Replacing the long-range repulsion in a nine-dot piece of the triangular lattice by a short-range lower bound

The dots, with one orbital each, lie on a triangular grid:

 1   2   3
   4   5   6
     7   8   9

The 16 nearest-neighbour bonds are 1–2–3, 4–5–6, 7–8–9, 1–4, 2–4, 2–5, 3–5, 3–6, 4–7, 5–7, 5–8, 6–8 and 6–9. The Hamiltonian is H = −t Σ hᵢⱼ + U Σ nᵢ↑nᵢ↓ + Σ Vᵢⱼnᵢnⱼ, where hᵢⱼ = Σσ (c†ᵢσ cⱼσ + h.c.) hops along a bond. Here t = 1 and U = 8, so energies are in units of t. The last sum has each pair of dots once. At r spacings apart, Vᵢⱼ is 4/r rounded to 0.01.

E₀ is the lowest energy of this finite extended Hubbard model with five electrons. How much of the repulsion can a short-range model keep, while staying below it as an operator?

Bounds are rounded outwards (lower ones down, upper ones up), and the uniform repulsion W is rounded down. Errors come from the printed numbers.

Up to one-body terms the repulsion is ½Σᵢⱼ Vᵢⱼnᵢnⱼ, with Vᵢᵢ = U. Its rows for inequivalent dots are:
dot 1: 8.00, 4.00, 2.00, 4.00, 2.31, 1.51, 2.00, 1.51, 1.15
dot 2: 4.00, 8.00, 4.00, 4.00, 4.00, 2.31, 2.31, 2.00, 1.51
dot 3: 2.00, 4.00, 8.00, 2.31, 4.00, 4.00, 2.00, 2.31, 2.00
dot 5: 2.31, 4.00, 4.00, 4.00, 8.00, 4.00, 4.00, 4.00, 2.31

Put xᵢ = nᵢ − ρᵢ, with ρ = (0.88, 0.41, 0.67, 0.41, 0.26, 0.41, 0.67, 0.41, 0.88) rounded from the symmetry-averaged density of H's numerical ground state, so that Σxᵢ = 0; all eigenvalues below are on such neutral vectors. If V − W is positive semidefinite on them, dropping ½x·(V − W)x can only lower the energy. This is Onsager's argument, and it leaves the repulsion W and a one-body potential. The simpler model's ground state, tried in the full H, also gives an upper bound. A uniform on-site W can be as large as V's least eigenvalue, 2.572, whose charge pattern is (0.29, −0.33, 0.06, −0.33, 0.63, −0.33, 0.06, −0.33, 0.29). With W = 2.57, the dropped term's mean in H's numerical ground state is spread over V's eigenvectors as follows.

eigenvalue v | ⟨x²⟩ along it | ½(v − 2.57)⟨x²⟩
2.572 | 0.3587 | 0.0004
2.620 | 0.4990 | 0.012
3.507 | 0.3016 | 0.141
3.690 | 0.3253 | 0.182
3.724 | 0.3368 | 0.194
6.343 | 0.2006 | 0.378
7.690 | 0.1825 | 0.467
10.816 | 0.1105 | 0.456

A small semidefinite program then chooses, for each of two ranges, a W that is positive semidefinite on neutral vectors and makes that mean nearly least, and V − W ⪰ 0 is checked exactly after rounding. The table has one entry of each symmetry class where some W isn't 0.

dot or pair | V | W on-site | W up to one bond
1 | 8.00 | 4.32 | 6.85
2 | 8.00 | 1.93 | 5.69
3 | 8.00 | 3.58 | 3.92
5 | 8.00 | 2.05 | 4.29
1–2 | 4.00 | 0 | 2.49
2–3 | 4.00 | 0 | 1.13
2–4 | 4.00 | 0 | 2.00
2–5 | 4.00 | 0 | 1.07
3–5 | 4.00 | 0 | 0.63

Each interacting model's energy is certified by Cholesky factorization in every spin sector, in about 1.1 s. The best determinant found gives 16.268, which is 0.715 above the last row's upper bound. Errors are measured from that bound, as shares of this correlation energy.

W | largest eigenvalue of V − W | dropped term's mean in H's state | Σ⟨nᵢ↑nᵢ↓⟩ in the simpler model | E₀ ≥ | E₀ ≤ | lower bound's error
none (Hartree) | 10.82 | 4.807 | 0.64 | 9.318 | 17.544 | 872%
uniform on-site | 8.25 | 1.830 | 0.38 | 13.397 | 15.991 | 302%
on-site | 8.02 | 1.610 | 0.31 | 13.732 | 15.833 | 255%
up to one bond | 2.43 | 0.374 | 0.28 | 15.156 | 15.578 | 56%
all of V | 0.00 | 0.000 | 0.26 | 15.552 | 15.553 | –

Cutting V off in the fluctuations x, while keeping the one-body potential, isn't safe. Taking U alone or U and the bonds' Vᵢⱼ as W leaves least eigenvalues of −5.43 and −5.39 in V − W, and gives energies of about 19.317 and 15.312, the first of which is above E₀.